Electron capture from hydrogen (n = 3) into C⁵⁺ (n = 14)

An electron in ℝ³ has H = −½Δ − 6/r_A − 1/r_B in atomic units, with A and B fixed R apart. In ξ = (r_A+r_B)/R and η = (r_B−r_A)/R, the level 15rσ of CH⁶⁺ has axial angular momentum m = 0, one node in ξ and 13 nodes in η, and 16tσ has one more in η (the names are those of the united atom). How close do their energies E come for 100 ≤ R ≤ 150?

Bounds are rounded outwards (lower ones down, upper ones up). Percentages and the tables' bounds on the gap come from the printed numbers.

A's n = 14 parabolic state with n₁ = 1, n₂ = 12 has E ≈ −9/98 − 1/R − 77/(2R²) − 2891/(2R³), and B's n = 3 state with n₂ = 1 has E ≈ −1/18 − 6/R + 216/R³. To order 1/R these uncertified curves meet at 5/(16/441) = 138, and with all their terms at 127. Their combinations have 12 + 1 = 13 or 14 nodes in η.

With E = −2p²/R², 2r_Ar_B(H−E) is the sum of X = −∂(ξ²−1)∂ + p²(ξ²−1) − 7Rξ on ξ > 1 and Y = −∂(1−η²)∂ + p²(1−η²) − 5Rη on |η| < 1. Both levels use X's second eigenvalue α, with Y's 14th or 15th β. Those never coincide, so 15rσ and 16tσ can't cross. As α + β grows with p and vanishes at a level, the level is above a trial energy exactly when α + β > 0 there. On Laguerre and Legendre series, X and Y are diagonal plus a sum of squares. Dropping the squares beyond a cut gives exact floors under α and β, and zeroing the coefficients beyond it gives ceilings.
At R = 125.7007 and p = 28.56834, 15rσ has α ≤ −755.19085 and β ≤ 755.19072, so α + β ≤ −0.00013, and 16tσ has α ≥ −755.19086 and β ≥ 755.19097, so α + β ≥ 0.00011. In Y, 816.2(1−η²) − 628.5η crests at η = −0.39 with the value 937.2, 182.0 above 15rσ's β ≈ 755.2, so the electron has to tunnel from B to A.

At 125.7007, cuts at N Laguerre and L Legendre terms give:
N | L | 15rσ | 16tσ | apart by at least | time
4 | 38 | [−0.1055, −0.1032] | [−0.1039, −0.1024] | overlap | 70 ms
4 | 41 | [−0.10386, −0.10329] | [−0.10372, −0.10323] | overlap | 70 ms
5 | 45 | [−0.1033117, −0.1033055] | [−0.1033094, −0.1033052] | overlap | 90 ms
6 | 49 | [−0.103305867, −0.103305811] | [−0.103305790, −0.103305743] | 0.000000021 | 70 ms
7 | 49 | [−0.1033058170, −0.1033058144] | [−0.1033057481, −0.1033057458] | 0.0000000663 | 50 ms
8 | 53 | [−0.1033058149, −0.1033058148] | [−0.1033057463, −0.1033057462] | 0.0000000685 | 40 ms

From 100 to 150 the two trade places. The last column has each one's probability (uncertified) of being on B's side of the crest in Y's potential.
R | 15rσ | 16tσ | gap ≤ | on B
100 | [−0.1157, −0.1156] | [−0.1083, −0.1082] | 0.0075 | >0.99, <0.01
125.7 | [−0.10330606, −0.10330605] | [−0.10330587, −0.10330586] | 2.0×10⁻⁷ | 0.96, 0.04
125.7005 | [−0.103305873, −0.103305872] | [−0.103305791, −0.103305790] | 8.3×10⁻⁸ | 0.78, 0.22
125.7007 | [−0.10330581486, −0.10330581485] | [−0.10330574621, −0.10330574620] | 6.87×10⁻⁸ | 0.47, 0.53
125.7009 | [−0.103305773, −0.103305772] | [−0.103305686, −0.103305685] | 8.8×10⁻⁸ | 0.19, 0.81
125.7015 | [−0.10330569, −0.10330568] | [−0.10330547, −0.10330546] | 2.3×10⁻⁷ | 0.03, 0.97
150 | [−0.1008, −0.1007] | [−0.0956, −0.0955] | 0.0053 | <0.01, >0.99

A table says nothing between its rows, but the product RE falls as R grows, by the virial theorem. So on a stretch [x, y] the gap is at least (y × 16tσ's floor at y − x × 15rσ's ceiling at x)/y. For instance,
on [143, 150], (143×0.1013 − 150×0.0956)/150 ≥ 0.000972;
on [138, 143], (138×0.1018 − 143×0.0976)/143 ≥ 0.000640;
on [134.5, 138], (134.5×0.1022 − 138×0.0991)/138 ≥ 0.000507;
on [125.700718, 125.700759], (125.700718×0.10330581 − 125.700759×0.10330573)/125.700759 ≥ 4.63×10⁻⁸;
on [125.700678, 125.700718], (125.700678×0.10330582 − 125.700718×0.103305742)/125.700718 ≥ 4.51×10⁻⁸;
on [125.700638, 125.700678], (125.700638×0.103305831 − 125.700678×0.103305752)/125.700678 ≥ 4.61×10⁻⁸;
on [105.5, 111.6], (105.5×0.1125 − 111.6×0.1056)/111.6 ≥ 0.000750;
on [100, 105.5], (100×0.1156 − 105.5×0.1069)/105.5 ≥ 0.00267.
79 stretches prove a gap of at least 4.00×10⁻⁸, 107 stretches (5.0 s) prove 6.30×10⁻⁸, and 169 stretches (9.3 s) prove 6.75×10⁻⁸. So the least gap is in [6.75×10⁻⁸, 6.87×10⁻⁸], which fixes it to 1.8%; its top end is 0.00012% of hydrogen's n = 3 binding energy.

The slopes of the two series differ by 5/R² − 77/R³ − 4985/R⁴ = 0.000257 at R = 126. With that, Landau–Zener theory (no bound) gives even odds of capture in one passage at the radial speed π(6.87×10⁻⁸)²/(2 ln 2 × 0.000257) = 4.2×10⁻¹¹.